²⁷Al in the p1/2–s1/2–d5/2 shell model with a contact force, spin 1/2

²⁷Al is modelled as seven protons and eight neutrons outside an inert ¹²C core, in the finite basis of the orbits 0p1/2, 1s1/2 and 0d5/2 at ε = 0, 3.1 and 3.9 MeV. They interact only through the contact force −C b³ δ(r₁ − r₂), for oscillator orbitals of length b, with C = 80 MeV. Bound E, the lowest of the 83 levels with spin I = 1/2 and either parity.

After allowing for any numerical error, bounds are rounded outwards (lower ones down, upper ones up). Gaps come from the printed numbers, and each set of other percentages is rounded to sum to 100%, counting any unlisted rest.

Diagonal elements of the interaction V, in MeV:
p1/2–p1/2, J = 0, 1: −2.12, −2.12
p1/2–s1/2, J = 0, 1: −2.33, −1.55 (T = 0) and 0, −0.78 (T = 1)
p1/2–d5/2, J = 2, 3: −2.96, −1.69 (T = 0) and 0, −1.27 (T = 1)
s1/2–s1/2, J = 0, 1: −3.25, −3.25
s1/2–d5/2, J = 2, 3: −0.63, −1.59 (T = 0) and −0.95, 0 (T = 1)
d5/2–d5/2, J = 0…5: −4.00, −2.17, −0.91, −1.22, −0.38, −1.90
Between J = 0 pairs in p1/2, s1/2, d5/2, V ≈ [−2.12, −1.16, −2.57; −1.16, −3.25, −1.37; −2.57, −1.37, −4.00].

Average over all determinants of protons (p1/2)² (s1/2)² (d5/2)³, neutrons (p1/2)² (s1/2)² (d5/2)⁴. Pair counts times means of the unrounded V, isospin 0 then 1, are 3·(−2.1165) + 3·(−2.1165) for p1/2–p1/2, 4·(−1.7461) + 12·(−0.5820) for p1/2–s1/2, 7·(−2.2223) + 21·(−0.7408) for p1/2–d5/2, 3·(−3.2540) + 3·(−3.2540) for s1/2–s1/2, 7·(−1.1905) + 21·(−0.3968) for s1/2–d5/2 and 7·(−1.7143) + 14·(−0.8000) for d5/2–d5/2. With Σε = 39.7, this centroid, taken without regard to spin, is −77.47.

H is the sum over 105 pairs of V + (ε₁ + ε₂)/14, whose lowest eigenvalues, with their (J, T), are at least −6.347 (0⁺, 1), −3.917 (1⁺, 0), −2.685 (2⁻, 0), −2.151 (1⁺, 0) and −2.107 (0⁻, 0). So E ≥ 105·(−6.347) ≥ −666.44. By Sasaki's bound one pair state holds at most (15 − 1)/2 = 7 pairs, so filling the multiplets gives E ≥ 21·(−6.347) + 21·(−3.917) + 35·(−2.685) + 21·(−2.151) + 7·(−2.107) ≥ −369.44.

Minimizing ⟨H⟩ over two-body density matrices that obey necessary conditions gives a lower bound. Coupled to good angular momentum, the matrix has 30 entries, with ⟨I²⟩ = 3/4 and ⟨T²⟩ ≥ 3/4. D, Q and G require ⟨O†O⟩ ≥ 0 for O = aa, a†a† and a†a, and T1 and T2 require ⟨O†O + OO†⟩ ≥ 0 for a†a†a† and a†a†a, in blocks labelled by the rank, parity and isospin of O. Where a row's optimum clearly violates a block not yet imposed, one is named.
conditions | blocks, largest size | E ≥ | gap | violated eigenvalue | time
D | 16, 3 | −498.14 | 6876% | G(1⁺, 0): −15 | 20 ms
DQ | 32, 3 | −110.60 | 449% | G(1⁺, 0): −0.84 | 40 ms
DG | 36, 3 | −95.84 | 205% | Q(3⁺, 0): −0.29 | 50 ms
DQG | 52, 3 | −90.91 | 123% | T2(3/2⁺, 1/2): −0.085 | 60 ms
+T1 | 75, 8 | −90.91 | 123% | T2(3/2⁺, 1/2): −0.085 | 0.1 s
+T2 | 102, 24 | −88.58 | 84% | – | 0.3 s
From above, diagonalization in the better parity sector (377 states, 0.2 s) gives −83.50. So −88.58 ≤ E ≤ −83.50 MeV, with the lower bound from the +T2 row, whose own certificate isn't printed. Gaps to that upper bound are shares of 6.03 MeV, the trial state's gain below the centroid.

In the trial state, the DQG certificate's squares make up its gap of 7.41 MeV (G 70%, Q 30%). Of its 20 G blocks, these matter most. Listed, from unrounded values, are the lowest eigenvalue at the DQ optimum, the MeV lost if the block is dropped, its squares' value in the trial state, and the main transitions in its leading square.
block | eigenvalue | loss | value | transitions
(1⁺, 0) | −0.84 | 1.2 | 0.95 | 63% p1/2→p1/2, 33% s1/2→s1/2
(3⁺, 0) | −0.54 | 1.2 | 0.67 | 78% d5/2→d5/2, 14% d5/2→s1/2, 8% s1/2→d5/2
(2⁺, 0) | −0.54 | 1.0 | 0.78 | 60% d5/2→s1/2, 40% s1/2→d5/2
(3⁻, 0) | −0.36 | 0.41 | 0.07 | 88% d5/2→p1/2, 12% p1/2→d5/2
(5⁺, 0) | −0.33 | 0.33 | 0.24 | 100% d5/2→d5/2
(1⁻, 0) | −0.55 | 0.18 | 0.43 | 84% s1/2→p1/2, 16% p1/2→s1/2
(1⁺, 1) | −0.29 | 0.12 | 1.91 | 52% s1/2→s1/2, 26% p1/2→p1/2, 22% d5/2→d5/2
(2⁻, 0) | −0.36 | 0.066 | 0.05 | 93% d5/2→p1/2, 7% p1/2→d5/2

The orbits' occupations (uncertified), and the number of pairs in the fullest J = 0 isotriplet:
optimum | p1/2 | s1/2 | d5/2 | pairs
DQ | 3.50 | 2.89 | 8.62 | 8.36
DQG | 3.84 | 3.17 | 7.99 | 3.82
+T1 | 3.84 | 3.17 | 7.99 | 3.82
+T2 | 3.86 | 3.63 | 7.52 | 3.50
diagonalization | 3.90 | 2.84 | 8.26 | 3.29

With ⟨H⟩ ≤ −83.5 added, the last rung proves that the lowest state has, on average, 2.81 to 4.00 nucleons in p1/2, 0.36 to 4.00 in s1/2 and 6.99 to 10.77 in d5/2.